Josephson array at offset charge 1/2 on the dimerized chain: moment bootstrap

On the infinite dimerized chain (odd and even bonds alternate), each site has a phase θ and an integer charge n = −i∂/∂θ. A site has 1 odd bond and 1 even bond. With ν = n − 1/2 and θ_ij = θ_i − θ_j,
H = ½ Σ ν_i² − ¼ Σ_odd cos θ_ij − ¾ Σ_even cos θ_ij.
Bound the ground-state energy per site, e.

Bounds and proved ranges are rounded outwards (lower ends down, upper ends up). Gaps come from the rounded bounds.

A first lower bound is an uncertainty relation. Let C + iS = ¼ exp i(θ − θ_odd) + ¾ exp i(θ − θ_even) around a site, so that C² + S² ≤ 1. For A = ν − i(0.6)S, A†A ≥ 0 reads ν² ≥ 0.6C − 0.36S². A site's energy is at least ½ν² − ½C ≥ 0.18C² − 0.2C − 0.18, so e ≥ −53/225. Using instead ν² ≥ 1/4 and C ≤ 1 gives −3/8.

Trial states give the upper bounds −0.0653 from a mean-field product with ⟨n⟩ = 0.50 and |⟨exp iθ⟩| = 0.70; −0.1076 from a product of clusters of 4 sites; −0.1006, −0.1147, −0.1152 and −0.1154 from matrix-product states of bond dimension 2, 4, 8 and 12.

The bootstrap works with the moments of a large periodic lattice's ground state, which stays a ground state when averaged over the space group, complex conjugation, the global phase and (θ, ν) → (−θ, −ν). Let 1 be a neighbour of site 0 across an odd bond and 2 be a neighbour across an even bond, and average over the choices. Products are Weyl-ordered. Then
e = ½⟨ν²⟩ − (1/8)⟨cos(θ₀ − θ₁)⟩ − (3/8)⟨cos(θ₀ − θ₂)⟩.
Minimizing this under constraints that the ground state obeys gives a lower bound. For any operators O, the matrix ⟨O†O′⟩ is positive (positivity), and ⟨[H, O]⟩ = 0 (stationarity). As no O can lower the energy, the matrix G(O, O′) = ½⟨O†[H, O′] + O′†[H, O]⟩ is positive too (stability). For example,
⟨[H, ν₀ exp i(θ₀ − θ₁)]⟩ = −1/8 − (3/8)⟨cos(θ₁ − θ₂)⟩ − ⟨ν₀ν₁ cos(θ₀ − θ₁)⟩ + ⟨ν₀² cos(θ₀ − θ₁)⟩ + (1/8)⟨cos(2θ₀ − 2θ₁)⟩ + (3/8)⟨cos(2θ₀ − θ₁ − θ₂)⟩ = 0
⟨[H, ν₀ exp i(θ₀ − θ₂)]⟩ = −3/8 − (1/8)⟨cos(θ₁ − θ₂)⟩ − ⟨ν₀ν₂ cos(θ₀ − θ₂)⟩ + ⟨ν₀² cos(θ₀ − θ₂)⟩ + (3/8)⟨cos(2θ₀ − 2θ₂)⟩ + (1/8)⟨cos(2θ₀ − θ₁ − θ₂)⟩ = 0
G(ν, ν) = (1/8)⟨cos(θ₀ − θ₁)⟩ + (3/8)⟨cos(θ₀ − θ₂)⟩
G(exp(iθ), exp(iθ)) = 1/2
G(ν exp(iθ), ν exp(iθ)) = 1/8 + (3/2)⟨ν²⟩ + (1/8)⟨cos(θ₀ − θ₁)⟩ + (3/8)⟨cos(θ₀ − θ₂)⟩
G(exp(iθ), ν exp(iθ)) = 1/4 + ⟨ν²⟩

The first rung is positivity for the operators 1, ν₀, and ν_j and exp ±iθ_0j for the 2 neighbours j of site 0. Later rungs add stationarity and stability, which grow with the moments in use, and these groups of operators (not counting any that the first rung has):
phases (15 operators): exp iθ within seven steps
far (24 operators): ν and exp iθ_ij on bonds with an end within four steps
two-step (6 operators): exp iθ_ik for two-step paths ijk that contain site 0
doubles (18 operators): exp 2iθ_ij on bonds with an end within two steps, and exp ±i(θ_ji + θ_jk) for paths ijk that contain site 0
kicks (38 operators): exp iθ_i times 1, ν_i, ν_j or exp iθ_ij on the same bonds
currents (24 operators): ν_i exp ±iθ_ij there
integers: ⟨O†N(N − 1)O′⟩ is positive for phase factors O, as N = n₀ or n₀ + n_j is a whole number
Each dual certificate is checked in interval arithmetic. Its residual is controlled by a priori bounds from ⟨ν²⟩ ≤ 1.3, which holds because e is at most the energy of n = 0.

Each row keeps the earlier constraints. Where there was a choice, the first column shows the gap that each candidate would leave, and the best was taken. Gaps to −0.1154 are relative to the best trial state's gain over the state n = 0, which is 1/8 + 0.1154 = 0.2404.
gap if added | added | moments | largest matrix | e ≥ | gap | seconds (other candidates excluded)
– | first rung | 10 | 8 | −0.2071 | 38% | 0.01
phases 38%, far 34%, two-step 34%, doubles 23%, kicks 18%, currents 20%, integers 36%, stationarity 38%, stability 38% | kicks | 113 | 38 | −0.1592 | 18% | 0.03
phases 18%, far 18%, two-step 18%, doubles 18%, currents 18%, integers 14%, stationarity 18%, stability 17% | integers | 178 | 38 | −0.1501 | 14% | 0.07
phases 14%, far 14%, two-step 14%, doubles 14%, currents 8.4%, stationarity 9.8%, stability 8.9% | currents | 227 | 38 | −0.1355 | 8.4% | 0.06
phases 8.1%, far 8.3%, two-step 7.8%, doubles 7.9%, stationarity 8.0%, stability 8.2% | two-step | 284 | 38 | −0.1341 | 7.8% | 0.09
phases 7.5%, far 7.4%, doubles 7.2%, stationarity 7.4%, stability 7.7% | doubles | 340 | 56 | −0.1328 | 7.2% | 0.1
phases 7.1%, far 6.6%, stationarity 6.9%, stability 6.9% | far | 570 | 80 | −0.1312 | 6.6% | 0.3
phases 6.6%, stationarity 5.9%, stability 5.9% | stability | 1176 | 80 | −0.1295 | 5.9% | 2
phases 5.9%, stationarity 5.4% | stationarity | 1176 | 80 | −0.1284 | 5.4% | 2
– | phases | 1270 | 80 | −0.1284 | 5.4% | 3
The last rung has 126 stationarity equations. Its gap is 11% without integers, 8.1% without currents, 6.4% without doubles, 6.4% without far, 6.1% without two-step, 5.9% without stability, 5.9% without stationarity and still 5.4% without kicks or without phases.

Some optimal moments of the first and last rungs follow. They are uncertified, and quantities at an optimum use their unrounded values. Extremizing a moment on the last rung, with the energy held below the best trial state's, proves a range for it. A dash marks a first-rung moment that isn't in e.
moment | first rung | last rung | proved range
⟨ν²⟩ | 0.191 | 0.330 | 0.306 to 0.383
⟨cos(θ₀ − θ₁)⟩ | 0.57 | 0.47 | 0.25 to 0.55
⟨cos(θ₀ − θ₂)⟩ | 0.616 | 0.626 | 0.565 to 0.652
⟨ν₀ν₁⟩ | – | −0.05 | −0.13 to 0.04
⟨cos(2θ₀ − 2θ₁)⟩ | – | 0.03 | −0.06 to 0.14
At the last optimum, G(exp(iθ), ν exp(iθ))² ≤ G(exp(iθ), exp(iθ)) G(ν exp(iθ), ν exp(iθ)) reads 0.580² ≤ 0.500 × 0.914. In all, −0.1284 ≤ e ≤ −0.1154.

With kicks, integers, currents, two-step and doubles added, at other Josephson couplings:
factor | e ≥ | trial state's e | ⟨ν²⟩
1/4 | 0.0700 | 0.0735 | 0.249 to 0.278
1/2 | 0.0080 | 0.0158 | 0.251 to 0.329
2 | −0.458 | −0.419 | 0.31 to 0.72
4 | −1.200 | −1.170 | 0.51 to 0.99